Lowest level of a polyomino of 19 squares with free and hard walls

· A B C · ·
· D E F · G
H I J K L M
N O P Q R ·
· S · · · ·

In the union of these 19 unit squares, a particle has the energy ∫|∇ψ|² + ∮αψ², so that ∂ψ/∂n + αψ = 0 on the boundary. Here α = ∞ (hard, ψ = 0) along the bottom of S; and α = 0 (free, or Neumann) on every other wall. Bound the lowest eigenvalue λ, in the continuum. How does λ respond to a change of one wall?

Bounds are rounded outwards (lower ones down, upper ones up). Gaps come from the printed bounds.

Along a straight run of squares, the energy per unit probability is at least the lowest level of an interval with the same length and end coefficients.

direction | runs | length | α at the ends | level ≥
along x | ABC, DEF | 3 | 0, 0 | 0
along x | G, S | 1 | 0, 0 | 0
along x | HIJKLM | 6 | 0, 0 | 0
along x | NOPQR | 5 | 0, 0 | 0
along y | ADIOS | 5 | 0, ∞ | 0.0986
along y | BEJP, CFKQ | 4 | 0, 0 | 0
along y | GM, HN, LR | 2 | 0, 0 | 0

No square's two runs are cheaper than B's, so slicing gives only λ ≥ 0.

From above, try a piecewise bilinear ψ with these corner values:

 · 16 16 16 16  ·  ·
 · 16 16 16 16 18 18
13 14 15 16 16 18 18
12 12 13 15 16 17 18
11  9  9 14 16 17  ·
 ·  0  0  ·  ·  ·  ·

Summed over A to S, ∫|∇ψ|² = (0 + 0 + 0 + 16 + 4 + 0 + 0 + 16 + 30 + 28 + 4 + 16 + 4 + 34 + 76 + 120 + 16 + 6 + 486)/6 = 428/3 and ∫ψ² = (9216 + 9216 + 9216 + 8380 + 8932 + 9216 + 11664 + 5860 + 6576 + 7846 + 8932 + 10108 + 11344 + 4372 + 4198 + 5910 + 8380 + 9804 + 972)/36 = 75071/18. So λ ≤ 2568/75071 ≤ 0.03421.

Hersch's method gives each shared edge its own number p, and adds p∫ψ² over that edge to the energy on one side and −p∫ψ² on the other, which changes nothing in total. Each square then separates into intervals with these Robin coefficients at their ends (α at walls), and λ is at least the lowest square's level. The table gives each interval's two coefficients and its ground state, with rounded constants and coordinates measured within the square, and adds up the exact levels, each rounded down.

square | x ends: ground state | y ends: ground state | level ≥
A | (0, −0.014): cosh(0.119x) | (0.043, 0): cos(0.206(1−y)) | −0.0141 + 0.0423 = 0.0282
B | (0.014, −0.014): exp(0.014x) | (0.029, 0): cos(0.169(1−y)) | −0.0002 + 0.0287 = 0.0285
C | (0.014, 0): cos(0.118(1−x)) | (0.015, 0): cos(0.122(1−y)) | 0.0139 + 0.0149 = 0.0288
D | (0, −0.035): cosh(0.188x) | (0.114, −0.043): cos(0.254y − 0.42) | −0.0355 + 0.0645 = 0.0290
E | (0.035, −0.032): cos(0.0433x − 0.68) | (0.058, −0.029): cos(0.164y − 0.34) | 0.0018 + 0.0270 = 0.0288
F | (0.032, 0): cos(0.178(1−x)) | (0.012, −0.015): cosh(0.0564y + 0.22) | 0.0316 − 0.0032 = 0.0284
G | (0, 0): 1 | (0.029, 0): cos(0.169(1−y)) | 0.0287
H | (0, −0.095): cosh(0.313x) | (0.133, 0): cos(0.357(1−y)) | −0.0981 + 0.1273 = 0.0292
I | (0.095, −0.065): cos(0.154x − 0.55) | (0.134, −0.114): sin(0.0685y + 0.47) | 0.0235 + 0.0046 = 0.0281
J | (0.065, −0.08): cosh(0.142x + 0.49) | (0.115, −0.058): cos(0.222y − 0.48) | −0.0204 + 0.0493 = 0.0289
K | (0.08, −0.059): cos(0.127x − 0.56) | (0.025, −0.012): cos(0.112y − 0.22) | 0.0161 + 0.0126 = 0.0287
L | (0.059, −0.059): exp(0.059x) | (0.032, 0): cos(0.178(1−y)) | −0.0035 + 0.0316 = 0.0281
M | (0.059, 0): cos(0.241(1−x)) | (0, −0.029): cosh(0.171y) | 0.0578 − 0.0293 = 0.0285
N | (0, 0.178): cos(0.410x) | (0, −0.133): cosh(0.373y) | 0.1679 − 0.1392 = 0.0287
O | (−0.178, −0.323): cosh(0.727x − 0.25) | (0.99, −0.134): cos(0.747y − 0.92) | −0.5289 + 0.5578 = 0.0289
P | (0.323, −0.125): cos(0.384x − 0.70) | (0, −0.115): cosh(0.346y) | 0.1477 − 0.1196 = 0.0281
Q | (0.125, −0.062): cos(0.233x − 0.49) | (0, −0.025): cosh(0.159y) | 0.0541 − 0.0253 = 0.0288
R | (0.062, 0): cos(0.246(1−x)) | (0, −0.032): cosh(0.180y) | 0.0607 − 0.0324 = 0.0283
S | (0, 0): 1 | (∞, −0.99): sin(0.173y) | 0.0299

Hence λ ≥ 0.0281, set by I, L and P. Subdividing tightens this. Each row below uses the optimal p on its grid for the lower bound, and Rayleigh–Ritz with piecewise biquadratic functions for the upper one. Graded parts grow as 1:3:5:… from both ends.

parts per side | numbers p | functions | lower | upper | gap/upper | time
1 | 26 | 98 | 0.0286 | 0.0312 | 8.3% | 7 ms
2 equal | 128 | 348 | 0.0298 | 0.0310 | 3.9% | 10 ms
4 graded | 560 | 1304 | 0.03046 | 0.03077 | 1.0% | 40 ms
8 graded | 2336 | 5040 | 0.030657 | 0.030738 | 0.26% | 0.1 s
16 graded | 9536 | 19808 | 0.030712 | 0.030733 | 0.068% | 0.7 s

With a single wall changed, the same two methods give these enclosures of λ, for six of the 16 walls.

wall | α | lower | upper
bottom of N | 0 → ∞ | 0.05732 | 0.05775
right of CF | 0 → ∞ | 0.1508 | 0.1552
left of AD | 0 → ∞ | 0.1074 | 0.1084
left of G | 0 → ∞ | 0.0722 | 0.0735
left of S | 0 → ∞ | 0.0461 | 0.0474
bottom of M | 0 → ∞ | 0.0846 | 0.0861